Lehmann's bounds on two ¹Σg⁺ levels of Li₂H₂⁶⁺ (line, R = 2 bohr)

Two electrons move in the continuum around fixed nuclei: H(1), Li(1), Li(2) and H(2) lie on a line in that order, with spacing R, where R = 2. In atomic units Ĥ = h₁ + h₂ + 1/r₁₂, with h = −∇²/2 − 1/r_H(1) − 3/r_Li(1) − 3/r_Li(2) − 1/r_H(2). Energies omit the nuclear repulsion, 2·3/2 + 9/2 + 2·3/4 + 1/6 ≈ 9.167. The point group is D∞h, of whose rotations about the z axis only multiples of 45° are used to sort the states. In the sector ¹Σg⁺ (totally symmetric), the levels are E₀ ≤ E₁ ≤ …, with each multiplet counted once. Enclose the lowest few together.

Energy bounds are rounded outwards (lower ones and ρ down, upper ones up), and certified gaps are rounded up. The height above E₀ and its percentage come from the printed bounds.

The states of h below −1.63 are counted by the eigenvalues above 1 of its Birman–Schwinger kernel. Expanding that in 2024 Sturmians, with a bound on the rest, shows that eigenvalue number 24 is at most 0.967, so there are only 23: 5×σg + 4×σu + 3×πu + 2×πg + δg + δu. Gaussian orbitals |i⟩ approximate those, and 2×σg + 2×σu + πu + πg more allow for correlation. Bounds on their residuals prove h ≥ Σ eᵢ|i⟩⟨i| − 1.63(1 − P), where P projects on all 31. These are the main ones used below, with their radius about the centre of charge, their mean inverse distance from each kind of centre (which shows where they sit) and their e:

orbital | √⟨r²⟩ | ⟨1/r_H(1)⟩ | ⟨1/r_Li(1)⟩ | e
1σg | 1.11 | 0.37 | 1.71 | −6.849
1σu | 1.15 | 0.38 | 1.80 | −6.669
2σg | 1.42 | 0.39 | 0.88 | −3.539
3σg | 2.3 | 0.49 | 0.63 | −3.070
2σu | 2.6 | 0.61 | 0.57 | −3.064
4σg | 2.7 | 0.55 | 0.49 | −2.355
3σu | 2.6 | 0.48 | 0.52 | −2.186

Without repulsion a configuration has its bare energy, the sum of its e. A state with an electron outside P is only known to lie above −6.849 − 1.63 = −8.479, a ceiling on every bound from these orbitals. Bazley's projection restores part of the repulsion: by Cauchy–Schwarz, 1/r₁₂ is at least the operator that is (Q r₁₂ Q)⁻¹ on a set Q of configurations and 0 elsewhere, so that replacement lowers every level.

Alone in Q, a configuration is lifted by 1/⟨r₁₂⟩, which is less than its true ⟨1/r₁₂⟩, while the others stay at their bare energies. The lowest few are:

sector | configuration | bare | ⟨r₁₂⟩ | bare + 1/⟨r₁₂⟩ | ⟨1/r₁₂⟩
¹Σg⁺ | (1σg)² | −6.849 − 6.849 = −13.698 | 1.372 | −12.97 | 1.17
¹Σg⁺ | (1σu)² | −6.669 − 6.669 = −13.338 | 1.409 | −12.63 | 1.22
¹Σg⁺ | 1σg 2σg | −6.849 − 3.539 = −10.388 | 1.581 | −9.76 | 0.913
¹Σg⁺ | 1σg 3σg | −6.849 − 3.070 = −9.919 | 2.381 | −9.50 | 0.592
¹Σg⁺ | 1σu 2σu | −6.669 − 3.064 = −9.733 | 2.554 | −9.34 | 0.560
¹Σg⁺ | 1σg 4σg | −6.849 − 2.355 = −9.204 | 2.696 | −8.83 | 0.505
¹Σg⁺ | 1σu 3σu | −6.669 − 2.186 = −8.855 | 2.624 | −8.47 | 0.501

That projection supplies a ρ ≤ Eₙ. Take the lowest n Ritz functions ψ of K correlated Gaussians, with upper bounds λ and residuals r = (Ĥ − λ)ψ. If their matrix of (Ĥ − x)(Ĥ − ρ) has k negative eigenvalues, then at least k levels lie between x and ρ, so Eₙ₋ₖ > x. That is Lehmann's bound. Even with half its kinetic energy, h is certified to stay above −13.9. So with T the electrons' kinetic energy and any s > 0, Ĥ + c ≥ (T + s)/2 for c = 27.8 + s/2. Dividing the product by Ĥ + c gives a weighted bound, in which (ρ + c)μ takes the place of ‖r‖² when x is near λ, for a certified μ ≥ 2⟨r|(T + s)⁻¹|r⟩. For comparison, "one by one" estimates the gap from applying that to single functions from the top down, each taking as its ρ the better of the result for the level above and Bazley's bound on it.

¹Σg⁺ has 7·8/2 (σg⊗σg) + 6·7/2 (σu⊗σu) + 4·5/2 (πu⊗πu) + 3·4/2 (πg⊗πg) + 1·2/2 (δg⊗δg) + 1·2/2 (δu⊗δu) = 67 configurations. With Q made from the lowest orbitals:

orbitals | size of Q | E₀ ≥ | E₁ ≥ | E₂ ≥
1 | 1 | −13.338 | −12.970 | −10.388
2 | 2 | −13.062 | −12.115 | −10.388
3 | 4 | −13.055 | −12.092 | −9.919
5 | 5 | −13.054 | −12.089 | −9.919
7 | 10 | −13.052 | −12.057 | −9.724
11 | 18 | −13.048 | −12.043 | −9.702
23 | 36 | −13.047 | −12.030 | −9.695
27 | 51 | −13.042 | −11.991 | −9.666
31 | 67 | −13.039 | −11.912 | −9.665

Take n = 2, ρ = −9.665, s = 10 and c = 32.8. In brackets is each Ritz value's gap to its weighted lower bound, with both rounded outwards:

K | λ₀ | λ₁ | seconds
8 | −13.010 (0.313) | −11.679 (1.421) | 0.5
16 | −13.021 (0.114) | −11.754 (0.171) | 1.0
32 | −13.027 (0.014) | −11.761 (0.025) | 2.5
64 | −13.0285 (0.0011) | −11.7626 (0.0035) | 8.1
128 | −13.028565 (0.000088) | −11.76275 (0.00027) | 27
256 | −13.028570 (0.000014) | −11.762765 (0.000034) | 100

At K = 256, the certified gaps compare with the estimates from the matrix's diagonal alone:

level | ‖r‖²/(ρ − λ) | unweighted gap | μ(ρ + c)/(ρ − λ) | weighted gap | one by one
E₀ | 0.397/3.363570 ≈ 0.12 | 0.12 | 1.98×10⁻⁶·23.135/3.363570 ≈ 1.4×10⁻⁵ | 0.000014 | 3.3×10⁻⁵
E₁ | 0.409/2.097765 ≈ 0.19 | 0.20 | 2.97×10⁻⁶·23.135/2.097765 ≈ 3.3×10⁻⁵ | 0.000034 | 3.3×10⁻⁵

level | leading configurations (uncertified) | best enclosure | height above E₀
E₀ | (1σg)² 64%, (1σu)² 35% | [−13.028584, −13.028570] | —
E₁ | (1σu)² 62%, (1σg)² 34% | [−11.762799, −11.762765] | [1.265771, 1.265819] (±0.0019%)